Six s and d bosons between the O(6) and SU(3) limits: the lowest L = 0 level

In the interacting boson model of a nucleus, six bosons occupy one s and five d states. With n_d the number of d bosons, d̃_m = (−1)^m d_(−m) and T_k = [d† × d̃] coupled to rank k,
H = −Q·Q, Q = d†s + s†d̃ − 0.6 (√7/2) T₂,
in units of the quadrupole strength. Bound E, the lowest energy with angular momentum L = 0.

After allowing for any numerical error, bounds are rounded outwards (lower ones down, upper ones up), and gaps come from the printed numbers. In the pair matrices, diagonal elements are rounded down, and the others away from zero.

Q = 0.4 Q′ + 0.6 Q″ mixes generators of O(6) and SU(3), so Q·Q = 0.4 Q′·Q′ + 0.6 Q″·Q″ − 0.42 T₂·T₂. In the labels σ of O(6) and τ of O(5), Q′·Q′ = σ(σ + 4) − τ(τ + 3), while Q″·Q″ = C/2 − 3L(L + 1)/8 with the SU(3) Casimir C = λ² + μ² + λμ + 3λ + 3μ, and T₂·T₂ = [4n_d(n_d + 5) − 4τ(τ + 3) + L(L + 1)]/14. So at L = 0, H = f − 0.4 σ(σ + 4) − 0.3 C, with f = 0.6 n_d + 0.12 n_d² + 0.28 τ(τ + 3), and E is at least the sum of the parts' minima. This L allows τ = 0, 3, 6 with n_d = τ, τ + 2, …, and f is least at n_d = 0, τ = 0. With σ ≤ 6 and C ≤ 12·15 (at λ = 12, μ = 0), E ≥ 0 − 24 − 54 ≥ −78.00. The first two parts both conserve τ, and together are tridiagonal in n_d, since σ(σ + 4) = 6·10 − P†P with P = d̃·d̃ − s². At τ = 0 the diagonal is (−12, −13.52, −7.68, 5.52) and the off-diagonal −0.4·(√300, √336, √108), with no eigenvalue below −22.14. Next, τ = 3 has none below −15.54 and τ = 6 none below −0.96. So E ≥ −22.14 − 54 ≥ −76.14.

H is also a sum over 15 pairs, once one-body terms are shared among 5 partners. On the pair states (s², d²) of spin 0, (sd, d²) of spin 2 and d² of spin 4, the pair Hamiltonian, rounded so that its lowest eigenvalues can only fall, is [−2, −4.4722; −4.4722, −1.912], [−3.326, 2.245; 2.245, −0.382] and −1.012, with lowest eigenvalues ≥ −6.4285, −4.5386 and −1.012. So E ≥ 15·(−6.4285) ≥ −96.43. Fixing ⟨L·L⟩ = 0 gives −74.64. That optimum is no state, since its unrounded moments give ⟨|d†s − s†d̃|²⟩ ≈ −29 and ⟨T₃·T₃⟩ ≈ −5.5.

Squares of one-body operators can't be negative, so they can be subtracted from H first, as can any multiple of L·L, which vanishes in this sector. The best choice, rounded, is O₁†·O₁ + 0.3635 L·L, with O₁ = −0.197 d†s + 0.32 s†d̃ + 0.042 (√7/2) T₂. The pair matrices become [−2.0777, −4.1903; −4.1903, 1.5292], [−3.9634, 2.2354; 2.2354, 0.8857] and −4.8364, with lowest eigenvalues ≥ −4.8362, −4.8367 and −4.8364. So E ≥ 15·(−4.8367) ≥ −72.56. Unrounded, the bound is −72.55. Reoptimized, it falls to −72.77 without the squares of rank 2, while any other one kind can be left out to these digits.

The lowest L = 0 states of the three symmetry limits, and diagonalization (48 states), give upper bounds. The relaxations' moments are uncertified.
source | bound on E | ⟨n_d⟩ | ⟨n_d²⟩ | ⟨Q·Q⟩
U(5) vibrator | ≤ −29.99 | 0 | 0 | 30.00
O(6) γ-soft rotor | ≤ −63.08 | 2.14 | 6.43 | 63.09
SU(3) rotor | ≤ −70.30 | 3.64 | 14.81 | 70.30
diagonalization | ≤ −71.91 | 3.01 | 10.86 | 71.92
with squares (30 ms) | ≥ −72.55 | 2.95 | 11.74 | 72.54
pairs and L·L (20 ms) | ≥ −74.64 | 2.76 | 16.55 | 74.63
So −72.55 ≤ E ≤ −71.91, with the lower bound from the unrounded squares, which aren't printed. Relative to the quadrupole energy 71.92, the gaps are 8.5% for the separate Casimirs, 5.9% for the tridiagonal bound, 3.8% for pairs with ⟨L·L⟩ fixed and 0.89% with squares.

Two lower bounds and the upper bound, for even L up to 8:
L | tridiagonal | with squares | E ≤
0 | −76.14 | −72.55 | −71.91
2 | −73.20 | −70.37 | −69.55
4 | −67.45 | −65.27 | −64.17
6 | −58.83 | −57.26 | −55.91
8 | −47.29 | −46.33 | −44.91
E(2) − E(0) lies between 1.54 and 3.00, and the ratio [E(4) − E(0)]/[E(2) − E(0)] between 2.42 and 5.03, which excludes a harmonic vibrator's 2.